Free energy of a mixed-spin Heisenberg cluster on a ring of 6

Quantum spins a, c, e of size 1 and b, d, f of size 3/2 have H = ΣJ S·S′ = a·b + c·d + e·f + 3 (a·f + b·c + d·e). With ħ and Boltzmann's constant 1, bound F = −T ln Z at T = 5.

Bounds are rounded outwards (lower ones down, upper ones up), and the gaps between them come from the printed numbers.

There are 3³ × 4³ = 1728 states. With X = S(S + 1) = 2 and 15/4, the means mₙ of Hⁿ over them are m₁ = 0, m₂ = ΣJ²XX′/3 = (3×2×(15/4) + 3×9×2×(15/4))/3 = 75 and, with no triangles, m₃ = −ΣJ³XX′/6 = −(3×2×(15/4) + 3×27×2×(15/4))/6 = −105. Exact integer traces give the next ones as 14310, −63960, 15891015/4, −137875185/4.

Adding angular momenta, a·b ≥ −5/2, 3 a·f ≥ −15/2, 3 b·c ≥ −15/2, c·d ≥ −5/2, 3 d·e ≥ −15/2 and e·f ≥ −5/2, so H ≥ −30. Parallel spins give the ceiling 18.

Z/1728 is the mean over the spectrum of φ(x) = exp(−(1/5)x), whose derivatives alternate in sign. A Gauss, Radau or Lobatto rule replaces the spectrum by a few weighted nodes with the same first K moments. It fixes none, one or both of those two ends as nodes, and the others are the roots of an orthogonal polynomial. By Hermite's remainder it overestimates Z if it has a node at −30, and otherwise underestimates it.
K = 2: Radau gives (1/13) φ(−30) + (12/13) φ(5/2) ≈ 31.033 + 0.560, so F ≥ −54.539.
   Radau gives (108/133) φ(−25/6) + (25/133) φ(18) ≈ 1.8685 + 0.0051, so F ≤ −40.412.
K = 3: Lobatto gives 0.032568 φ(−30) + 0.8339 φ(−53/31) + 0.1335 φ(18) ≈ 13.139 + 1.174 + 0.004, so F ≥ −50.581.
   Gauss, from the roots of 5x² + 7x − 375, gives 0.4597169 φ((−7 − √7549)/10) + 0.54028 φ((−7 + √7549)/10) ≈ 3.00583 + 0.10933, so F ≤ −42.955.
K = 4: Radau, from the roots of 261x² − 773x − 16729, gives 0.01179147 φ(−30) + 0.562249 φ(−6.66094) + 0.4259597 φ(9.62263) ≈ 4.757 + 2.131 + 0.062, so F ≥ −46.968.
   Radau, from the roots of 457x² + 4055x − 20045, gives 0.285954 φ(−12.4081) + 0.6433 φ(3.535) + 0.07079 φ(18) ≈ 3.4202 + 0.3172 + 0.0019, so F ≤ −43.868.
K = 5: Lobatto, from the roots of 53921x² + 242894x − 2767808, gives 0.005641 φ(−30) + 0.3839 φ(−9.763) + 0.5549 φ(5.258) + 0.05553 φ(18) ≈ 2.276 + 2.705 + 0.194 + 0.002, so F ≥ −45.495.
   Gauss, from the roots of x³ + 4.222x² − 184.9x − 211.7, gives 0.1557 φ(−15.36) + 0.5948 φ(−1.124) + 0.2495 φ(12.26) ≈ 3.361 + 0.745 + 0.021, so F ≤ −44.361.
K = 6: Radau, from the roots of x³ − 1.3173x² − 168.48x + 143.39, gives 0.002628 φ(−30) + 0.23380 φ(−12.763) + 0.5686 φ(0.8491) + 0.1950 φ(13.23) ≈ 1.060 + 3.002 + 0.480 + 0.014, so F ≥ −44.856.
   Radau, from the roots of x³ + 13.6907x² − 100.876x − 626.979, gives 0.0923429 φ(−17.4158) + 0.48993 φ(−4.4199) + 0.3800 φ(8.145) + 0.03768 φ(18) ≈ 3.0069 + 1.1859 + 0.0745 + 0.0010, so F ≤ −44.529.

Twenty traces took 2 s. Gaps are relative to −T ln 1728 − F, which is 7.34 at the last row's midpoint, and K = 11 is skipped.
K | F ≥ | F ≤ | gap
6 | −44.856 | −44.529 | 4.5%
7 | −44.684 | −44.594 | 1.2%
8 | −44.632 | −44.611 | 0.29%
9 | −44.6208 | −44.6160 | 0.065%
10 | −44.61814 | −44.61720 | 0.013%
12 | −44.617501 | −44.617471 | 0.00041%
13 | −44.6174820 | −44.6174777 | 5.9×10⁻⁵%
For the lower bound at K = 6, the floor −24.95 from a certified diagonalization gives −44.727.

The susceptibility has χT = tr M²e^(−H/T)/Z, with M = ΣSᶻ. The same rules bound that trace, on the spectrum weighted by M², and it is divided by the opposite bound on Z. The mean of M² over all states is ΣX/3 = 23/4, that of M²H is (2/9)ΣJXX′ = 20, and higher powers of H give 1855/4, 13995/4, 175105/2, 788760. With K = 12:
T | F ≥ | F ≤ | χT ≥ | χT ≤
20 | −151.000 | −150.999 | 4.798 | 4.799
10 | −78.360 | −78.359 | 3.970 | 3.971
5 | −44.618 | −44.617 | 2.751 | 2.752
5/2 | −31.19 | −31.17 | 1.63 | 1.67
5/4 | −27.87 | −26.87 | 0.49 | 3.71